Two electrons in a prolate quantum dot

Two electrons in a trap with frequencies 2, 2 and 1 have the relative Hamiltonian H = p² + ¼[4(x² + y²) + z²] + λ/r on ℝ³, in oscillator units, with λ = 9. E₁ ≤ E₂ ≤ … are its singlet levels that are even in z, with angular momentum 0 about that axis.

Bounds, including ρ, are rounded outwards (lower ones down, upper ones up). Gaps come from the printed numbers.

At λ = 0, the levels (i + ½) + 2(j + 1), with i even and j = 0, 2, …, begin with 2.5 at (0, 0), 4.5 at (2, 0), 6.5 at (0, 2), 6.5 at (4, 0), 8.5 at (2, 2), 8.5 at (6, 0), 10.5 at (0, 4), 10.5 at (4, 2), 10.5 at (8, 0) and 12.5 at (2, 4). The tangent 9/r ≥ 13.5/2.65 − 4.5r²/2.65³ takes 0.96724 off each squared trap frequency, leaving modes 0.1810 and 1.7415. So E₁ ≥ 6.926 from 5.0943 + 0.5 × 0.1810 + 1 × 1.7415 and E₂ ≥ 7.288 from 5.0943 + 2.5 × 0.1810 + 1 × 1.7415.

Trial functions are rᵏ Y(l, m = 0) exp(−0.35r²), with θ the angle from the z axis and |l| ≤ k ≤ D. H sends rᵏ to [l(l + 1) − k(k + 1)]rᵏ⁻² + λrᵏ⁻¹ + (1.4k + 2.1)rᵏ + (0.51 − 0.75 cos²θ)rᵏ⁺², and between l = 0, 2 and 4, cos²θ has diagonal 1/3, 11/21, 39/77 and couplings √(4/45) and √(16/245).

Levels rise with λ, and if Eₙ₊₁ ≥ ρ, a state with mean η < ρ and variance σ² proves Eₙ ≥ η − σ²/(ρ − η). So start from E₁₀ ≥ 12.5, and raise λ while the Ritz value of E₉ (D = 28) stays under that.
λ | Ritz values just below η | η − σ²/(ρ − η) | from here on
3.25 | 9.70, 10.15, 11.56, 11.80 | 12.4762 − (2.2×10⁻⁹)/(12.5 − 12.4762) | E₉ ≥ 12.476
4.75 | 9.49, 10.23, 10.88, 12.04 | 12.3886 − (7.6×10⁻⁹)/(12.476 − 12.3886) | E₈ ≥ 12.388
5.5 | 8.85, 9.86, 10.50, 11.25 | 12.2808 − (3.5×10⁻⁹)/(12.388 − 12.2808) | E₇ ≥ 12.28
7.5 | 8.50, 9.69, 10.74, 11.20 | 12.1742 − (1.3×10⁻⁹)/(12.28 − 12.1742) | E₆ ≥ 12.174
9 | 7.71, 9.17, 10.33, 11.34 | 11.7283 − (4.8×10⁻¹⁰)/(12.174 − 11.7283) | E₅ ≥ 11.728
9 | 7.71, 9.17, 10.33 | 11.3362 − (7.7×10⁻¹¹)/(11.728 − 11.3362) | E₄ ≥ 11.336

At λ = 9, take ρ = 11.336. On the lowest three Ritz vectors, each negative eigenvalue μ of H − ρ against (H − ρ)² gives one of Lehmann's lower bounds ρ + 1/μ, from E₃ down. E₁'s gap is relative to its Coulomb shift 5.21.
D | functions | E₃ | E₂ | E₁ | σ² for E₁ | gap | time
4 | 9 | [9.44, 11.21] | [7.76, 9.64] | [−6.46, 7.83] | 0.46 | 274% | 8 ms
6 | 16 | [9.69, 10.61] | [8.60, 9.30] | [7.665, 7.726] | 0.098 | 1.2% | 10 ms
8 | 25 | [10.00, 10.40] | [9.096, 9.191] | [7.7068, 7.7114] | 0.014 | 0.088% | 20 ms
12 | 49 | [10.310, 10.327] | [9.1697, 9.1710] | [7.709828, 7.709858] | 0.00011 | 0.00058% | 30 ms
16 | 81 | [10.32518, 10.32537] | [9.1707498, 9.1707587] | [7.70985050, 7.70985064] | 4.6×10⁻⁷ | 2.7×10⁻⁶% | 50 ms
24 | 169 | [10.325352835, 10.325352841] | [9.170757570, 9.170757572] | [7.709850612, 7.709850613] | 3.6×10⁻¹² | 1.9×10⁻⁸% | 0.13 s
Neither 4.5 nor 7.288 could have served as Temple's ρ for E₁. E₁'s trial state has weights 0.3998, 0.4874, 0.1002, 0.0115, 0.0010 in l = 0, 2, 4, 6, 8, and under 0.0001 in each other l.